The best shape of cluster for the mass-imbalanced Hubbard model on the rectangular lattice at n = 1/4

Spin-½ electrons move on an infinite two-dimensional lattice. The bond vectors, in the lattice basis, are of two types:
  α (chains): (1,0), with t↑ = 1, t↓ = 0.8
  β (between chains): (0,1), with t↑ = 0.8, t↓ = 0.64
Each site has four bonds.

  H = Σ_bonds [−t↑ T↑_ij − t↓ T↓_ij] + Σ_sites U d_i,

with T↑_ij = c†_i↑ c_j↑ + h.c., T↓_ij = c†_i↓ c_j↓ + h.c., n_i = n_i↑ + n_i↓ and d_i = n_i↑ n_i↓. Here U = 3. There are n = 1/4 electrons per site, with any magnetization, and e is the ground-state energy per site.

Which of these clusters of six sites gives the highest lower bound on e? Sites are named by position, so 10 is the site at (1,0).
  (a) 00 01 02 03 04 10
  (b) 01 02 03 10 11 20
  (c) 01 02 03 10 11 13
  (d) 00 01 10 20 21 30
  (e) 01 10 11 12 21 31
  (f) 00 01 10 11 20 30
  (g) 01 10 11 20 21 31
  (h) 00 01 02 10 11 12
  (i) 00 01 10 11 20 21

Bounds are rounded outwards (lower ones down, upper ones up), and a tiny safety margin can shift even round values. Gaps come from the printed numbers.

Averaging a ground state over the lattice's symmetries keeps its energy and gives equivalent terms equal means. So if a cluster operator h has the same total coefficient, for each type of term, as one cell of H − μ Σ n_i, then e − 0.25μ = ⟨h⟩, which is at least the lowest level λ of h over all sectors of particle number and Sᶻ. Each bound has its own best μ, and a cluster's means refer to a mixture of the lowest states of h with the right density. A cell has one α bond and one β bond, so with the sites numbered as listed, equal weights are:
cluster | bonds | shape | weight of a bond (α, β) | of a site
(a) | α 16, β 12 23 34 45 | path | 1, 1/4 | 1/6
(b) | α 15 46, β 12 23 45 | path | 1/2, 1/3 | 1/6
(c) | α 15 36, β 12 23 45 | path | 1/2, 1/3 | 1/6
(d) | α 13 34 46, β 12 45 | tree | 1/3, 1/2 | 1/6
(e) | α 13 35 56, β 23 34 | tree | 1/3, 1/2 | 1/6
(f) | α 13 24 35 56, β 12 34 | 4-ring, two dangling sites | 1/4, 1/2 | 1/6
(g) | α 13 24 35 56, β 23 45 | 4-ring, two dangling sites | 1/4, 1/2 | 1/6
(h) | α 14 25 36, β 12 23 45 56 | two 4-rings | 1/3, 1/4 | 1/6
(i) | α 13 24 35 46, β 12 34 56 | two 4-rings | 1/4, 1/3 | 1/6

Upper bounds come from trial states. Uncorrelated sites, filled at random so as to minimize just the on-site terms, have energy 0. A Hartree–Fock state (local spins up to 0.04, a net spin of 0.04 per site) gives e ≤ −0.6256. Separate strips holding 7/8 of the bonds, in matrix-product states of bond dimension 50, give e ≤ −0.5847. A gap is the distance from a lower bound to −0.6256, relative to the energy 0.6256 gained over the uncorrelated sites.

Each bound is at its best μ. N lists the particle numbers in one optimal mixture, with uncertified probabilities.
cluster | equal weights | optimized weights | gap | N | seconds
(a) | −1.3191 | −0.8629 | 38% | 1 (0.50), 2 (0.50) | 0.3
(b) | −0.9089 | −0.8404 | 34% | 1 (0.50), 2 (0.50) | 0.4
(c) | −0.9145 | −0.8445 | 35% | 1 (0.50), 2 (0.50) | 0.3
(d) | −0.8999 | −0.8263 | 32% | 1 (0.50), 2 (0.50) | 0.4
(e) | −0.9988 | −0.8117 | 30% | 1 (0.50), 2 (0.50) | 0.5
(f) | −0.9083 | −0.8143 | 30% | 1 (0.50), 2 (0.50) | 0.5
(g) | −0.9340 | −0.8109 | 30% | 1 (0.50), 2 (0.50) | 0.4
(h) | −0.8293 | −0.8112 | 30% | 1 (0.50), 2 (0.50) | 0.4
(i) | −0.8343 | −0.8104 | 30% | 1 (0.50), 2 (0.50) | 0.4

Cluster (i) is best after optimization, while with equal weights (h) is best. Reweighting helps (a) most, by 0.4562.

The weights of (a), at μ = −3.05, round to
  h = −0.8 T↓_16 − 0.24 T↓_12 − 0.16 T↓_23 − 0.14 T↓_34 − 0.1 T↓_45 − T↑_16 − 0.23 T↑_12 − 0.27 T↑_23 − 0.21 T↑_34 − 0.09 T↑_45 + 0.5 d_1 + 0.5 d_2 + 0.5 d_3 + 0.5 d_4 + 0.5 d_5 + 0.5 d_6 + 1.14 n_1 + 0.35 n_2 + 0.34 n_3 + 0.22 n_4 + 0.06 n_5 + 0.94 n_6.
With 0, 1, 2, … electrons the lowest levels are about 0.00, −0.101, −0.100, −0.03, 0.17, 0.48, 0.99, 1.59, 2.32, 3.23, 4.40, 6.54, 9.10. The proved minimum gives e ≥ −0.1010 − 3.05 × 0.25 = −0.8635. A separate certificate, not shown, has less rounded coefficients, and its own minimum over all particle numbers gives −0.8629.

For (i), at μ = −2.52, h is the sum over rows of the coefficient times the average of the operators.
operators | equal share | mean at equal shares (uncertified) | optimized coefficient, rounded
T↑_ij on β bonds, total −0.8:
  T↑_12, T↑_56 | 2/3 | 0.26 | −0.36
  T↑_34 | 1/3 | 0.48 | −0.44
T↓_ij on β bonds, total −0.64:
  T↓_12, T↓_56 | 2/3 | 0.13 | −0.2
  T↓_34 | 1/3 | 0.22 | −0.44
d_i, total 3:
  d_1, d_2, d_5, d_6 | 2/3 | 0.004 | 1.31
  d_3, d_4 | 1/3 | 0.02 | 1.69
n_i, total 2.52:
  n_1, n_2, n_5, n_6 | 2/3 | 0.20 | 1.04
  n_3, n_4 | 1/3 | 0.36 | 1.48
The terms that leave no choice add −(T↑_13 + T↑_24 + T↑_35 + T↑_46)/4 − 0.8(T↓_13 + T↓_24 + T↓_35 + T↓_46)/4.
The levels are about 0.00, −0.180, −0.181, −0.06, 0.20, 0.62, 1.10, 1.70, 2.43, 3.20, 4.13, 5.92, 8.04. The proved minimum gives e ≥ −0.1806 − 2.52 × 0.25 = −0.8106. A separate certificate with less rounded coefficients gives −0.8104. Equal weights let ⟨T↑_34⟩ exceed ⟨T↑_12⟩ by 0.22, and the optimum brings both to about 0.33.

The gap 0.1848 of (i) splits among the terms of H by the difference of their uncertified means:
term | coefficient per site | mean in the bound | in the best trial state | part of the gap
T↑_ij on α bonds | −1 | 0.3299 | 0.2664 | 0.064
T↓_ij on α bonds | −0.8 | 0.1636 | 0.1430 | 0.016
T↑_ij on β bonds | −0.8 | 0.3312 | 0.2461 | 0.068
T↓_ij on β bonds | −0.64 | 0.1645 | 0.1387 | 0.017
d_i | 3 | 0.0069 | 0.0136 | 0.020

Two shapes can share H, each adding its own λ. Pairing (i) with (h) gives −0.8103, and pairing it with (a), (b), (c), (d), (e), (f) or (g) gains nothing at this precision.

Result: −0.8103 ≤ e ≤ −0.6256, a gap of 30%. The lower bound comes from pairing (i) with (h), by a separate certificate that is not shown.

With U set to zero, the optimized bounds become (a) −0.8629, (b) −0.8437, (c) −0.8457, (d) −0.8407, (e) −0.8407, (f) −0.8401, (g) −0.8401, (h) −0.8401 and (i) −0.8401, so now (f), (g), (h) and (i) tie for best.